Three lower bounds compared for a quartic-plus-sextic potential in three dimensions

(a) A particle in three dimensions has H = −∇² + V with V = r⁶/5 + r⁴/2 (ħ²/2m = 1). E₀ is its lowest energy. Bound E₀ by a solvable potential, by a factorization and by Temple's inequality.
(b) E₀ is its lowest energy with angular momentum ℓ = 1. The rest is as in (a).

Bounds are rounded outwards (lower ones down, upper ones up), and energy variances are rounded up. Gaps, percentages and ratios of misses come from the rounded numbers as printed.

(a) The ground state has no node, so work among radial states. Here ∇²ψ = ψ″ + 2ψ′/r, with weight r².

The harmonic potential V₀ = 9r²/4 has levels eₙ = (3/2)(4n + 3). Since
  V − V₀ + 5/3 = r⁶/5 + r⁴/2 − 9r²/4 + 5/3 = (r² − 3/2)²(r²/5 + 1/10) + (r² − 6/5)² + 1/600 ≥ 0
min–max gives E₀ ≥ 9/2 − 5/3 = 17/6.

For real W(r), integrating ‖ψ′ + Wψ‖² by parts gives H = A†A + U, with A = d/dr + W and U = V + div W − W², where div W = W′ + 2W/r (it is enough to treat ψ that vanish near r = 0). As A†A ≥ 0, E₀ ≥ inf U, and a number lies under U if the difference can be written with no negative term. With W = br³ + ar, U = (1/5 − b²)r⁶ + (1/2 − 2ab)r⁴ + (5b − a²)r² + 3a, and inf U is largest near a = 1.19 and b = 0.326. For W = 17r³/50 + 119r/100,
  div W = 17r²/10 + 357/100 and W² = 289r⁶/2500 + 2023r⁴/2500 + 14161r²/10000
  U = 211r⁶/2500 − 773r⁴/2500 + 2839r²/10000 + 357/100
  U − 357/100 = 211r⁶/2500 − 773r⁴/2500 + 2839r²/10000 = (211/2500)r²(r² − 773/422)² + 3r²/4220 ≥ 0
so E₀ ≥ 357/100 = 3.57.

Let E₁ be the next level in this sector. The harmonic potential V₀ = 4r² has levels eₙ = 2(4n + 3). Since
  V − V₀ + 9/2 = r⁶/5 + r⁴/2 − 4r² + 9/2 = (r² − 2)²(r²/5 + 9/10) + (2/5)(r² − 3/2)² ≥ 0
min–max gives E₁ ≥ 14 − 9/2 = 19/2. If E₁ ≥ ρ, then (H − E₀)(H − ρ) ≥ 0, so a state of mean energy η < ρ and variance σ² gives Temple's bounds η − σ²/(ρ − η) ≤ E₀ ≤ η.

For ψ = φ = e^(−r²), (H − 6)ψ = (r⁶/5 + r⁴/2 − 4r²)φ. Averaging over the normalized φ², ⟨rⁿ⁺²⟩/⟨rⁿ⟩ = (n + 3)/4, so ⟨r²⟩ = 3/4, ⟨r⁴⟩ = 15/16, ⟨r⁶⟩ = 105/64, ⟨r⁸⟩ = 945/256, ⟨r¹⁰⟩ = 10395/1024 and ⟨r¹²⟩ = 135135/4096. Then
  (ψ, (H − 6)ψ) = ⟨r⁶/5 + r⁴/2 − 4r²⟩ = 21/64 + 15/32 − 3 = −141/64
  ‖(H − 6)ψ‖² = ⟨r¹²/25 + r¹⁰/5 − 27r⁸/20 − 4r⁶ + 16r⁴⟩ = 27027/20480 + 2079/1024 − 5103/1024 − 105/16 + 15 = 139347/20480
so η = 6 − 141/64 = 243/64 and σ² = 139347/20480 − (141/64)² < 1.96. Thus E₀ ≥ 243/64 − 1.96/(19/2 − 243/64) > 3.453.

So 3.570 ≤ E₀ ≤ 3.797, a gap of 6.3% of the zero-point energy. Numerically (uncertified) E₀ ≈ 3.6302. On the same scale the lower bounds 2.833, 3.570 and 3.453 miss it by 22%, 1.7% and 4.9%, and the upper by 4.6%. Here the factorization comes 0.1772/0.0602 ≈ 2.9 times closer than Temple's inequality.

(b) Writing ψ = rYf(r), with Y a spherical harmonic, makes f a radial function in 5 dimensions, with ∇²f = f″ + 4f′/r and weight r⁴.

The harmonic potential V₀ = 9r²/4 has levels eₙ = (3/2)(4n + 5). Since
  V − V₀ + 5/3 = r⁶/5 + r⁴/2 − 9r²/4 + 5/3 = (r² − 3/2)²(r²/5 + 1/10) + (r² − 6/5)² + 1/600 ≥ 0
min–max gives E₀ ≥ 15/2 − 5/3 = 35/6.

For real W(r), integrating ‖f′ + Wf‖² by parts gives H = A†A + U, with A = d/dr + W and U = V + div W − W², where div W = W′ + 4W/r (it is enough to treat f that vanish near r = 0). With W = br³ + ar, U = (1/5 − b²)r⁶ + (1/2 − 2ab)r⁴ + (7b − a²)r² + 5a, and inf U is largest near a = 1.37 and b = 0.315. For W = 5r³/16 + 11r/8,
  div W = 35r²/16 + 55/8 and W² = 25r⁶/256 + 55r⁴/64 + 121r²/64
  U = 131r⁶/1280 − 23r⁴/64 + 19r²/64 + 55/8
  U − 41/6 = 131r⁶/1280 − 23r⁴/64 + 19r²/64 + 1/24 = (131/1280)r²(r² − 9/5)² + (29/3200)(r² − 2)² + 49r²/32000 + 13/2400 ≥ 0
so E₀ ≥ 41/6 > 6.833.

The harmonic potential V₀ = 4r² has levels eₙ = 2(4n + 5). Since
  V − V₀ + 9/2 = r⁶/5 + r⁴/2 − 4r² + 9/2 = (r² − 2)²(r²/5 + 9/10) + (2/5)(r² − 3/2)² ≥ 0
min–max gives E₁ ≥ 18 − 9/2 = 27/2.

For f = φ = e^(−r²), (H − 10)f = (r⁶/5 + r⁴/2 − 4r²)φ. Averaging over the normalized φ², ⟨rⁿ⁺²⟩/⟨rⁿ⟩ = (n + 5)/4, so ⟨r²⟩ = 5/4, ⟨r⁴⟩ = 35/16, ⟨r⁶⟩ = 315/64, ⟨r⁸⟩ = 3465/256, ⟨r¹⁰⟩ = 45045/1024 and ⟨r¹²⟩ = 675675/4096. Then
  (f, (H − 10)f) = ⟨r⁶/5 + r⁴/2 − 4r²⟩ = 63/64 + 35/32 − 5 = −187/64
  ‖(H − 10)f‖² = ⟨r¹²/25 + r¹⁰/5 − 27r⁸/20 − 4r⁶ + 16r⁴⟩ = 27027/4096 + 9009/1024 − 18711/1024 − 315/16 + 35 = 50939/4096
so η = 10 − 187/64 = 453/64 and σ² = 50939/4096 − (187/64)² = 7985/2048. Thus E₀ ≥ 453/64 − (7985/2048)/(27/2 − 453/64) > 6.470.

So 6.833 ≤ E₀ ≤ 7.079, a gap of 3.5% of the height above the bottom of the well. Numerically (uncertified) E₀ ≈ 6.9357. On the same scale the lower bounds 5.833, 6.833 and 6.470 miss it by 16%, 1.5% and 6.7%, and the upper by 2.1%. Here the factorization comes 0.4657/0.1027 ≈ 4.5 times closer than Temple's inequality.